The mixture A₁₀B in a one-dimensional trap, with contact forces

Ten bosons A of mass 6 and one particle B of mass 1 move in ℝ, each with p²/2m + ½mx² (ħ = ω = 1). A pair at distance r has V = −0.2δ(r) for AA and V = 0.4δ(r) for AB. E is the ground-state energy.

Bounds, including those on the pairs' levels, are rounded outwards (lower ones down, upper ones up). The gap and percentages come from the printed numbers.

The total mass is 60 + 1 = 61. Post's identity makes H − 1/2 a sum of pair terms ½wp² + ½kr² + V, with k = mm′/61 and w = (m + m′)²/(61mm′). For gδ(r) the lowest level is η√(wk), where 2Γ(¾ − η/2)/Γ(¼ − η/2) = −γ and γ = g/(w³k)^¼.
pair | number | k | w | √(wk) | γ | η | level ≥
AA | 45 | 36/61 | 4/61 | 0.19672 | −1.76092 | −1.47885 | −0.2910
AB | 10 | 6/61 | 49/366 | 0.1148 | 3.227 | 1.2061 | 0.1384
So E ≥ 0.5 − 45 × 0.2910 + 10 × 0.1384 = −11.2110.

The internal kinetic energy of A₁₀ can be reshared, since any normalized mix of pᵢ − P/N, pⱼ − P′/N′ and two species' relative momentum is conjugate to r, with P and P′ their total momenta. A share s from N bosons of total mass M gives like pairs w = 4s/M, and n unlike pairs √w = Σ√(s(N − 1)²/Mn) + √((M + M′)²/61MM′n). A gives 0.999 (was 60/61) to AA and 0.001 (was 1/61) to AB (40 ms to optimize).
pair | w, rounded down | √(wk) | γ | η | level ≥
AA | 0.999 × 1/15 ≥ 0.066600 | 0.19825 | −1.74053 | −1.44177 | −0.2859
AB | [√(0.001 × 27/200) + √(61/600)]² ≥ 0.10921 | 0.10364 | 3.7597 | 1.24017 | 0.1285
Now E ≥ 0.5 − 45 × 0.2859 + 10 × 0.1285 = −11.0805.

From above take exp(−½Σar²), with a = 2.6 for AA and 0.034 for AB. A pair has ⟨r²⟩ = (1/2)R and ⟨δ⟩ = 1/√(πR), where R is its resistance in a network of conductances a. Modes within A have stiffness 10 × 2.6 + 1 × 0.034 = 26.034. Energies are rounded up.
pair | R | (1/4)a(1/m + 1/m′) | (1/4)kR | ⟨V⟩ | all such pairs
AA | 2/26.034 ≈ 0.07682 | 0.2167 | 0.0114 | −0.4071 | −8.0550
AB | (9/10)/26.034 + 1/0.3400 ≈ 2.976 | 0.0100 | 0.0732 | 0.1309 | 2.1410
With the centre of mass, E ≤ −5.4140.

So −11.0805 ≤ E ≤ −5.4140. The gap 5.6665 is 29% of the trial state's Σ|⟨V⟩| = 19.6, and resharing closed 2% of Post's. Gaussians of the unrounded widths overshoot the reshared levels by totals of 4.8120 for AA and 0.8477 for AB, leaving 0.0068 for the trial state's extra kinetic energy and rounding. Attraction wins, as E is below the free 5.5. Without the trap this state has internal energy −7.159 or less, so some of the atoms bind by themselves.

Changing only AB gives:
V for AB | A's share to AB | Post | reshared | upper
−0.4δ(r) | 0.066 | −18.544 | −18.020 | −11.167
0.2δ(r) | 0.001 | −11.420 | −11.261 | −6.128
0.8δ(r) | 0.002 | −11.060 | −10.954 | −4.255